Local energies for two bosons and an impurity on a star with three arms

The bonds ⟨ij⟩ are 1–2, 1–3, 1–4. Two bosons hop with amplitude −t and an impurity with −t′. Two bosons on one site have energy U, and each boson on the impurity's site adds V. Enclose the lowest eigenvalue E₀ for
  (a) t = 2; t′ = 3; U = 2; V = 1
  (b) t = 2; t′ = 3; U = 2; V = −4

Bounds are rounded outwards (lower ones down, upper ones up). Percentages come from the rounded numbers as printed.

(a) Let ψ depend on the particles' sites, in the order named. No off-diagonal element is positive, so by Perron–Frobenius some ground state is nonnegative and has every symmetry. Up to the site permutations (2 3 4) and (2 3), and exchanging the bosons, the amplitudes (with their weights) are ψ₁ on [1,1,1] (1), ψ₂ on [1,1,2] (3), ψ₃ on [1,2,1] (6), ψ₄ on [1,2,2] (6), ψ₅ on [1,2,3] (12), ψ₆ on [2,2,1] (3), ψ₇ on [2,2,2] (3), ψ₈ on [2,2,3] (6), ψ₉ on [2,3,1] (6), ψ₁₀ on [2,3,2] (12), ψ₁₁ on [2,3,4] (6). The weight w counts the configurations that share an amplitude. H is symmetric for the squared norm Σ wψ², and ⟨H⟩ = Σ wψ(Hψ)/Σ wψ². On the amplitudes, H acts as
  (Hψ)₁ = 4ψ₁ − 9ψ₂ − 12ψ₃
  (Hψ)₂ = −3ψ₁ + 2ψ₂ − 4ψ₄ − 8ψ₅
  (Hψ)₃ = −2ψ₁ + ψ₃ − 3ψ₄ − 6ψ₅ − 2ψ₆ − 4ψ₉
  (Hψ)₄ = −2ψ₂ − 3ψ₃ + ψ₄ − 2ψ₇ − 4ψ₁₀
  (Hψ)₅ = −2ψ₂ − 3ψ₃ − 2ψ₈ − 2ψ₁₀ − 2ψ₁₁
  (Hψ)₆ = −4ψ₃ + 2ψ₆ − 3ψ₇ − 6ψ₈
  (Hψ)₇ = −4ψ₄ − 3ψ₆ + 4ψ₇
  (Hψ)₈ = −4ψ₅ − 3ψ₆ + 2ψ₈
  (Hψ)₉ = −4ψ₃ − 6ψ₁₀ − 3ψ₁₁
  (Hψ)₁₀ = −2ψ₄ − 2ψ₅ − 3ψ₉ + ψ₁₀
  (Hψ)₁₁ = −4ψ₅ − 3ψ₉
The row sums are −17, −13, −16, −10, −11, −11, −3, −5, −13, −6, −7, so E₀ ≥ −17 (Gershgorin).

For any positive ψ, the lowest level is a weighted average of the entry-by-entry ratios Hψ/ψ, as the overlap of ψ with that nonnegative ground state shows. So the least ratio is a lower bound (Barta), while ⟨H⟩ is an upper bound. ψ = (6, 4, 5, 3, 3, 3, 2, 2, 4, 2, 2) gives Hψ = (−72, −46, −56, −32, −35, −32, −13, −17, −38, −22, −24), with ratios of about −12, −11.5, −11.2, −10.67, −11.67, −10.67, −6.5, −8.5, −9.5, −11, −12. The least gives E₀ ≥ −12, and ⟨H⟩ = (−432 − 552 − 1680 − 576 − 1260 − 288 − 78 − 204 − 912 − 528 − 288)/(36 + 48 + 150 + 54 + 108 + 27 + 12 + 24 + 96 + 48 + 24) = −206/19 ≤ −10.8421.

ψ = (18, 12, 14, 8, 9, 8, 4, 5, 10, 6, 6) gives Hψ = (−204, −134, −156, −90, −100, −82, −40, −50, −110, −58, −66), with ratios of about −11.33, −11.17, −11.14, −11.25, −11.11, −10.25, −10, −10, −11, −9.67, −11. The least gives E₀ ≥ −34/3 ≥ −11.3334, and ⟨H⟩ = (−3672 − 4824 − 13104 − 4320 − 10800 − 1968 − 480 − 1500 − 6600 − 4176 − 2376)/(324 + 432 + 1176 + 384 + 972 + 192 + 48 + 150 + 600 + 432 + 216) = −8970/821 ≤ −10.9257.

Hence −11.3334 ≤ E₀ ≤ −10.9257, a gap of 3.7% of the trial energy's depth below the best unsymmetrized configuration (at 0). Numerically (uncertified) E₀ ≈ −10.9477, so the lower bound has 95% of the slack.

(b) Now
  (Hψ)₁ = −6ψ₁ − 9ψ₂ − 12ψ₃
  (Hψ)₂ = −3ψ₁ + 2ψ₂ − 4ψ₄ − 8ψ₅
  (Hψ)₃ = −2ψ₁ − 4ψ₃ − 3ψ₄ − 6ψ₅ − 2ψ₆ − 4ψ₉
  (Hψ)₄ = −2ψ₂ − 3ψ₃ − 4ψ₄ − 2ψ₇ − 4ψ₁₀
  (Hψ)₅ = −2ψ₂ − 3ψ₃ − 2ψ₈ − 2ψ₁₀ − 2ψ₁₁
  (Hψ)₆ = −4ψ₃ + 2ψ₆ − 3ψ₇ − 6ψ₈
  (Hψ)₇ = −4ψ₄ − 3ψ₆ − 6ψ₇
  (Hψ)₈ = −4ψ₅ − 3ψ₆ + 2ψ₈
  (Hψ)₉ = −4ψ₃ − 6ψ₁₀ − 3ψ₁₁
  (Hψ)₁₀ = −2ψ₄ − 2ψ₅ − 3ψ₉ − 4ψ₁₀
  (Hψ)₁₁ = −4ψ₅ − 3ψ₉
The row sums are −27, −13, −21, −15, −11, −11, −13, −5, −13, −11, −7, so E₀ ≥ −27.

ψ = (4, 2, 2, 2, 1, 1, 1, 1, 1, 1, 1) gives Hψ = (−66, −24, −34, −24, −16, −15, −17, −5, −17, −13, −7), with ratios −16.5, −12, −17, −12, −16, −15, −17, −5, −17, −13, −7. The least gives E₀ ≥ −17, and ⟨H⟩ = (−264 − 144 − 408 − 288 − 192 − 45 − 51 − 30 − 102 − 156 − 42)/(16 + 12 + 24 + 24 + 12 + 3 + 3 + 6 + 6 + 12 + 6) = −861/62 ≤ −13.8870.

ψ = (14, 5, 7, 4, 3, 3, 3, 2, 3, 2, 2) gives Hψ = (−213, −72, −104, −61, −43, −43, −43, −17, −46, −31, −21), with ratios of about −15.21, −14.4, −14.86, −15.25, −14.33, −14.33, −14.33, −8.5, −15.33, −15.5, −10.5. The least gives E₀ ≥ −31/2 = −15.5, and ⟨H⟩ = (−2982 − 1080 − 4368 − 1464 − 1548 − 387 − 387 − 204 − 828 − 744 − 252)/(196 + 75 + 294 + 96 + 108 + 27 + 27 + 24 + 54 + 48 + 24) ≤ −14.6392.

Hence −15.5 ≤ E₀ ≤ −14.6392, a gap of 10% of the trial energy's depth below the best unsymmetrized configuration (at −6). Numerically E₀ ≈ −14.7589, so the lower bound has 86% of the slack.